Choosing moments to bound the energy of a seven-site cluster with eight bonds in the Hubbard model

The seven sites have one orbital each, and the eight bonds are 1–2–3–4–5–6, 1–4, 1–7 and 2–5. The Hamiltonian is H = −t Σ hᵢⱼ + U Σ nᵢ↑nᵢ↓, where hᵢⱼ = Σσ (c†ᵢσ cⱼσ + h.c.) hops along a bond. Here t = 1 and U = 2, so energies are in units of t.

E₀ is the lowest energy of this finite lattice model with five electrons. Which of nine families of constraints raise a lower bound on it most cheaply?

Bounds are rounded outwards (lower ones down, upper ones up). Unless stated otherwise, gaps and percentages come from the printed numbers.

The one-electron levels are ±2.589, ±1, ±0.546 and 0, so five free electrons leave an open shell, with one in the orbital at −0.546, at a total of −7.72. With the interaction, the best determinant found gives E₀ ≤ −5.9934, and a Lanczos vector of spin 1/2 over 735 determinants gives E₀ ≤ −6.3246. Their difference, 0.3312, serves as the correlation energy.

A ground state chosen with total Sᶻ = ½ makes the matrix ⟨A†B⟩ positive semidefinite for A, B in any list of operators, and has ⟨A†(Σnᵢ − 5)⟩ = ⟨A†(Sᶻ − ½)⟩ = 0, so the least ⟨H⟩ under these conditions is a lower bound. The first list has 1, cᵢσ, nᵢ, nᵢ↑nᵢ↓, cᵢ↑cᵢ↓, the spins Sᵢ and their adjoints. Operators that lead to an impossible sector are set to annihilate the state. Averaging over the four permutations of the sites that preserve H leaves 133 unknown moments, and the bound is −7.7238, which up to rounding is no better than dropping the interaction. No state has the optimal moments found. They make site 1 empty, single and double with probabilities p₀ = 0.066, p₁ = 0.934 and p₂ = 0.000, for which Cauchy–Schwarz limits √(⟨h₁₂⟩² + ⟨h₁₄⟩² + ⟨h₁₇⟩²) to √(8p₁)(√p₀ + √p₂) = 0.70, yet they have √(0.723² + 0.723² + 1.527²) = 1.84.

At site 1 the equations of motion are
  [c₁↑, H] = −c₂↑ − c₄↑ − c₇↑ + 2n₁↓c₁↑,
  [n₁↓c₁↑, H] = 2n₁↓c₁↑ − (n₁↓c₂↑ − S⁻₁c₂↓ + c†₂↓c₁↑c₁↓) − (n₁↓c₄↑ − S⁻₁c₄↓ + c†₄↓c₁↑c₁↓) − (n₁↓c₇↑ − S⁻₁c₇↓ + c†₇↓c₁↑c₁↓).
They suggest some of these nine candidates, each taken together with adjoints, spin-rotated images and i ↔ j:
- Hubbard operators: nᵢ↓cᵢ↑ on the 7 sites
- bond hops: c†ᵢσ cⱼσ′ on the 8 bonds
- spin-dressed electrons: Sᶻᵢcⱼ↑ + S⁻ᵢcⱼ↓ on the 8 bonds
- pair-dressed holes: c†ⱼ↓cᵢ↑cᵢ↓ on the 8 bonds
- electron triples: cᵢ↑cᵢ↓cⱼ↑ on the 8 bonds
- exchange operators: Sᵢ·Sⱼ on the 8 bonds
- distant spin dressings: Sᶻᵢcₖ↑ + S⁻ᵢcₖ↓ on the 8 pairs i, k two bonds apart
- distant charge dressings: nᵢcₖ↑ on the 8 pairs i, k two bonds apart
- three-site density matrices: ρ ⪰ 0 on the 13 connected triples

Each round tries every candidate left. The table gives the share of the remaining gap that it closes, and in brackets the moments that it adds. Of those that close at least 2% and a third of the round's largest share, the best per added moment is kept. A row ends when its family is kept. We stop after six rounds. Figures for sets whose bounds aren't printed use unrounded values.

candidate | round 1 | round 2 | round 3 | round 4 | round 5 | round 6
Hubbard operators | 75% (54)
bond hops | 59% (189) | 18% (177) | 6% (144) | 13% (118) | 7% (75) | 8% (75)
spin-dressed electrons | 0% (141) | 71% (171)
pair-dressed holes | 53% (119) | 25% (155) | 20% (232) | 25% (291) | 40% (201)
electron triples | 0% (106) | 0% (94) | <0.1% (84) | 0.1% (84) | 0.1% (36) | 1% (28)
exchange operators | 0% (46) | 0% (46) | 0% (46) | 0.1% (32) | 0% (20) | 0% (20)
distant spin dressings | 0% (139) | 41% (163) | 43% (276)
distant charge dressings | <0.1% (134) | 17% (152) | 20% (263) | 19% (306) | 14% (259) | 21% (311)
three-site density matrices | 74% (656) | 64% (618) | 50% (523) | 53% (474)

round | added | moments | largest block | seconds for the kept set | E₀ ≥ | gap/correlation energy
1 | Hubbard operators | 187 | 11 | 0.06 | −6.6743 | 106%
2 | spin-dressed electrons | 358 | 14 | 0.1 | −6.4267 | 31%
3 | distant spin dressings | 634 | 20 | 0.5 | −6.3830 | 18%
4 | three-site density matrices | 1108 | 20 | 1.8 | −6.3519 | 8.2%
5 | pair-dressed holes | 1309 | 26 | 2.3 | −6.3411 | 5.0%
6 | bond hops | 1384 | 26 | 3.6 | −6.3398 | 4.6%

The spin-dressed electrons work together with the Hubbard operators: they raise the bound by under 0.001 in round 1, but by 0.2476 in round 2. Once the Hubbard operators are in, the gain from three-site density matrices falls from 1.038 to 0.225. Leaving one family out of the final set multiplies its gap by 4.4 (Hubbard operators), 3.6 (spin-dressed electrons), 2.0 (distant spin dressings), 1.92 (three-site density matrices), 1.68 (pair-dressed holes) and 1.09 (bond hops).

Here are some uncertified moments of the optima found, beside the symmetry-averaged trial state's. Spin correlations are left out where the energy needn't fix them yet.

moment | round 1 | round 2 | round 6 | trial state
⟨n₁⟩ | 0.780 | 0.844 | 0.860 | 0.862
⟨n₂⟩ | 0.612 | 0.522 | 0.500 | 0.497
⟨n₃⟩ | 0.685 | 0.666 | 0.671 | 0.676
⟨n₆⟩ | 0.765 | 0.802 | 0.804 | 0.803
⟨n₁↑n₁↓⟩ | 0.067 | 0.114 | 0.129 | 0.132
⟨n₂↑n₂↓⟩ | 0.032 | 0.033 | 0.036 | 0.036
⟨n₃↑n₃↓⟩ | 0.030 | 0.036 | 0.043 | 0.045
⟨n₆↑n₆↓⟩ | 0.027 | 0.063 | 0.071 | 0.073
⟨h₁₂⟩ | 0.705 | 0.724 | 0.717 | 0.714
⟨h₁₇⟩ | 1.295 | 1.351 | 1.388 | 1.399
⟨h₂₃⟩ | 0.914 | 0.871 | 0.864 | 0.866
⟨S₁·S₂⟩ | – | −0.078 | −0.057 | −0.057
⟨S₁·S₇⟩ | – | −0.276 | −0.289 | −0.291
⟨S₂·S₃⟩ | – | −0.091 | −0.083 | −0.084

The mean occupations per one-electron orbital, each rounded on its own, are:

level | round 1 | round 2 | round 6 | trial state
−2.589 | 1.974 | 1.962 | 1.960 | 1.960
−1.000 | 1.617 | 1.841 | 1.895 | 1.905
−0.546 | 1.063 | 0.992 | 0.983 | 0.984
0.000 | 0.239 | 0.070 | 0.025 | 0.017
0.546 | 0.088 | 0.061 | 0.059 | 0.055
1.000 | 0.015 | 0.065 | 0.064 | 0.062
2.589 | 0.003 | 0.009 | 0.015 | 0.016

With the multipliers checked in interval arithmetic, the families kept give −6.3398 ≤ E₀ ≤ −6.3246. For other values of U, here is the bracket with the first list and Hubbard operators, and the share of it that one more family closes.

U | −8 | −2 | 1 | 4 | 8 | 16
E₀ ≤ | −19.751 | −9.905 | −6.933 | −5.513 | −4.744 | −4.232
E₀ ≥ | −20.985 | −10.271 | −7.049 | −6.287 | −5.918 | −5.642
bond hops | 7% | 24% | 20% | 17% | 17% | 18%
spin-dressed electrons | 18% | 33% | 70% | 68% | 63% | 60%
pair-dressed holes | 26% | 33% | 32% | 17% | 11% | 7%
electron triples | 0% | 0% | 0% | 0% | 0% | 0%
exchange operators | 0% | 0% | 0% | 0% | 0% | 0%
distant spin dressings | 13% | 22% | 45% | 36% | 28% | 18%
distant charge dressings | 22% | 23% | 21% | 12% | 6% | 4%
three-site density matrices | 62% | 61% | 62% | 63% | 61% | 62%